Casimir bounds for spins 1/2 on a Möbius ladder with 5 rungs

All 10 sites have spin s = 1/2. H = Σ J Sᵢ·Sⱼ over 15 bonds:
J = 1 on 1–2, 1–6, 1–10, 2–3, 2–7, 3–4, 3–8, 4–5, 4–9, 5–6, 5–10, 6–7, 7–8, 8–9, 9–10
Bound E₀, the lowest of its 1024 energies, by splitting H into solvable pieces.

Bounds are rounded outwards (lower ones down, upper ones up). Gaps, the slack and its shares come from the printed numbers.

If H is a sum of pieces, E₀ is at least the sum of their lowest eigenvalues. S(A) sums the spins on the sites A, so S(A)² = Σ s(s+1) + 2Σ Sᵢ·Sⱼ. Two such spins of sizes a and b, coupled to c (written a ⊗ b → c), have S(A)·S(B) = [c(c+1) − a(a+1) − b(b+1)]/2. Images are under the 20 symmetries generated by (1 2)(3 10)(4 9)(5 8)(6 7) and (1 10 9 8 7 6 5 4 3 2).

Minimizing each bond, E₀ ≥ −15×(1/2)×(1/2 + 1) = −11.25. That would need S₁·S(2,6,10) = −3×0.75 = −2.25, below its minimum −1.25.

A star is a site with some of its neighbours. A linear program shares the couplings among stars:
  0.5 S₁·S(2,6,10) ≥ −0.5×(1/2)×(3/2 + 1) = −0.625 [10 images]
Pairs in several pieces get their full J: 2×0.5 = 1 on 1–2, 1–6 (and pairs equivalent by symmetry). So E₀ ≥ −10×0.625 = −6.25. Bicliques such as S(1,5)·S(6,10) gain nothing.

Any state's mean energy bounds E₀ from above. A collinear state with 2, 4, 6, 8, 10 down satisfies every bond and gives −15×0.25 = −3.75. In a coupled state Sᵢ acts as gᵢS(A) (projection theorem), with g = 1 at first. Joining A to B adds the energy K times the product S(A)·S(B), where K = Σ J gᵢgⱼ over the bonds between them:
  Align S(2,6,8) to 3/2: g = 1/3.
  Align S(3,5,9) to 3/2: g = 1/3.
  S(3,5,9) with S₄, 3/2 ⊗ 1/2 → 1: product (2 − 3.75 − 0.75)/2 = −1.25, K = 3×1×(1/3) = 1, energy −1.25; g scales by (3.75 − 1.25)/2 = 5/4 and −1/4.
  S₁ with S(3,4,5,9), 1/2 ⊗ 1 → 3/2: product (3.75 − 0.75 − 2)/2 = 0.5, K = 0, energy 0; g scales by (0.75 + 0.5)/3.75 = 1/3 and 2/3.
  S(1,3,4,5,9) with S₁₀, 3/2 ⊗ 1/2 → 1: product (2 − 3.75 − 0.75)/2 = −1.25, K = 1×(1/3) + 2×1×(5/18) = 8/9, energy −10/9; g scales by (3.75 − 1.25)/2 = 5/4 and −1/4.
  S(1,3,4,5,9,10) with S₇, 1 ⊗ 1/2 → 3/2: product (3.75 − 2 − 0.75)/2 = 0.5, K = 0, energy 0; g scales by (2 + 0.5)/3.75 = 2/3 and 1/3.
  S(1,3,4,5,7,9,10) with S(2,6,8), 3/2 ⊗ 3/2 → 0: product (0 − 3.75 − 3.75)/2 = −3.75, K = 2×1×(5/18)×(1/3) + 4×1×(25/108)×(1/3) + 3×1×(1/3)×(1/3) = 67/81, energy −335/108.
So E₀ ≤ −1.25 − 10/9 − 335/108 = −295/54, with S = 0.

method | certified E₀ | relative gap to −5.8945
15 bonds | ≥ −11.2500 | 91%
+ 40 stars | ≥ −6.2500 | 6.0%
+ 5 bicliques | ≥ −6.2500 | 6.0%
+ mixtures of S(A)², S(B)², S(A)·S(B) (<0.1 s) | ≥ −6.2500 | 6.0%
SDP, ⟨O†O⟩ ≥ 0 for O linear in the spins (5 moments, <0.1 s) | ≥ −11.2501 | 91%
SDP, O quadratic (51 moments, 0.1 s) | ≥ −5.9258 | 0.53%
collinear | ≤ −3.7500 | 36%
coupled | ≤ −5.4629 | 7.3%
diagonalization (blocks ≤ 90, <0.1 s) | −5.8946 to −5.8945 | 0

Uncertified ⟨Sᵢ·Sⱼ⟩, averaged over images, in the ground state (coupled state in brackets): −0.376 (−0.365) on 1–2, −0.427 (−0.363) on 1–6. The last split's slack, −5.8945 + 6.25 = 0.3555, divides among its pieces by how far their means in that state (from unrounded correlations) exceed their minima:
piece | mean | minimum | share with images
0.5 S₁·S(2,6,10) | −0.5895 | −0.625 | 100%

Diagonalization finds S = 0 for the ground state. It puts other total spins, led by 1, above −5.2038, so at least 0.6907 higher.